Lower bounds from spin-reflection positivity for a 12-site piece of the triangular lattice in the attractive Hubbard model

The sites, with one orbital each, lie on a triangular grid:

 1   2
   3   4   5   6       7
         8       9  10
          11  12

The 15 nearest-neighbour bonds are 1–2–3–4–5–6, 9–10, 11–12, 1–3, 2–4, 4–8, 5–8, 6–9, 7–10, 8–11 and 9–12. The Hamiltonian is H = −Σ tᵢⱼhᵢⱼ + U Σ nᵢ↑nᵢ↓, where hᵢⱼ = Σσ (c†ᵢσ cⱼσ + h.c.) hops along a bond. The hopping tᵢⱼ is 0.3 on 5–6, and 1 on the other bonds, with U = −4.

E(N) is the lowest energy of this finite lattice model with N electrons. We certify E(4) and its even neighbours.

Bounds are rounded outwards (lower ones down, upper ones up), unless marked ≈. Differences and percentages come from the printed numbers, and errors marked < are rounded up.

Every multiplet of 4 electrons has a state with two of each spin. Its amplitudes form a 66×66 matrix W, indexed by the up and down occupations a and b. H acts as L(W) = TW + WT + D∘W, where T is the one-body operator for two spinless fermions, ∘ multiplies entries and D(a, b) = −4a·b. So D is minus a Gram matrix.

Replacing a Hermitian W by |W| can't raise that term and changes no other, so some lowest state has W₀ ⪰ 0 (Lieb). If W ≻ 0 and L(W) ⪰ eW, then E(4) tr(W₀W) = tr(W₀L(W)) ≥ e tr(W₀W). This matrix form of Barta's bound needs only 66×66 factorizations for 4,356 amplitudes. The one-electron levels are −2.887, −2.013, −1.631, −0.957, −0.618, 0.326, 0.678, 0.774, 1, 1.421, 1.869 and 2.038. W = 1 has L(W) = 2T − 8, so the lowest two give e ≈ 2×(−4.900) − 8 = −17.800. The best determinant found gives −12.07922 and a converged Lanczos vector −12.92838. Errors below are measured from the latter, as shares of the correlation energy between the two, 0.84916.

The matrix exp(−βT) is a number-projected BCS state, and multiplying its entries by exp(−gD), a Gutzwiller factor, keeps it positive. With tr W² = 1 and δ = 10⁻⁷ added to the diagonal, the largest e and the Rayleigh quotient bracket E(4) (a dash is below −100):

β | g = 0 | g = 0.05 | g = 0.1 | g = 0.2 | g = 0.3
0.3 | [−14.2, −11.6] | [−14.6, −11.3] | [−15.0, −10.9] | [−15.7, −10.1] | [−16.2, −9.5]
0.5 | [−22.5, −12.30] | [−13.60, −12.23] | [−14.0, −11.99] | [−14.7, −11.2] | [−15.4, −10.3]
0.7 | [−54, −12.31] | [−19.8, −12.52] | [−13.45, −12.50] | [−14.2, −11.93] | [−14.9, −11.0]
1.5 | [–, −11.8] | [−37, −12.40] | [−19.4, −12.72] | [−14.3, −12.73] | [−14.1, −12.04]
3 | [–, −11.6] | [−44, −12.12] | [−31, −12.49] | [−34, −12.68] | [−36, −12.16]
10 | [–, −11.4] | [–, −11.8] | [–, −12.23] | [–, −12.47] | [–, −12.07]

The best lower bound here, at β = 0.7 and g = 0.1, errs by 61%, and the best upper bound, at β = 1.5 and g = 0.2, by 23%. Lanczos vectors grown from W = 1 needn't be positive, so δ is tuned for their lower bounds.

steps | least eigenvalue of W | δ | E(4) ≥ | error | E(4) ≤ | error
4 | −0.02 | 0.1 | −13.88 | 112% | −12.457 | 56%
8 | −0.01 | 0.1 | −14.36 | 169% | −12.911 | 2.0%
12 | −0.001 | 0.003 | −13.57 | 76% | −12.9271 | 0.15%
16 | −6×10⁻⁷ | 0.001 | −12.981 | 6.2% | −12.92830 | 0.0094%
24 | −2×10⁻⁵ | 3×10⁻⁴ | −13.009 | 9.5% | −12.92837 | 0.0012%
32 | −6×10⁻⁶ | 3×10⁻⁵ | −12.959 | 3.6% | −12.92838 | <0.002%

After 71 Lanczos steps, W's eigenvalues begin 0.735, 0.477, 0.236, 0.177 and 0.161. With δ = 10⁻⁹ it proves −12.92839 ≤ E(4) ≤ −12.92838, in 0.03 s. Other sectors go the same way.

N | size of W | free electrons | E(N) ≥ | E(N) ≤ | E(N) − E(N − 2)
2 | 12 | −5.774 | −7.1055 | −7.1054 | –
4 | 66 | −9.800 | −12.9284 | −12.9283 | [−5.8230, −5.8228]
6 | 220 | −13.062 | −18.6162 | −18.6161 | [−5.6879, −5.6877]
8 | 495 | −14.976 | −23.4537 | −23.4536 | [−4.8376, −4.8374]

So at N = 4 the next pair costs 0.1349 to 0.1353 more than the last, against 0.764 for free electrons.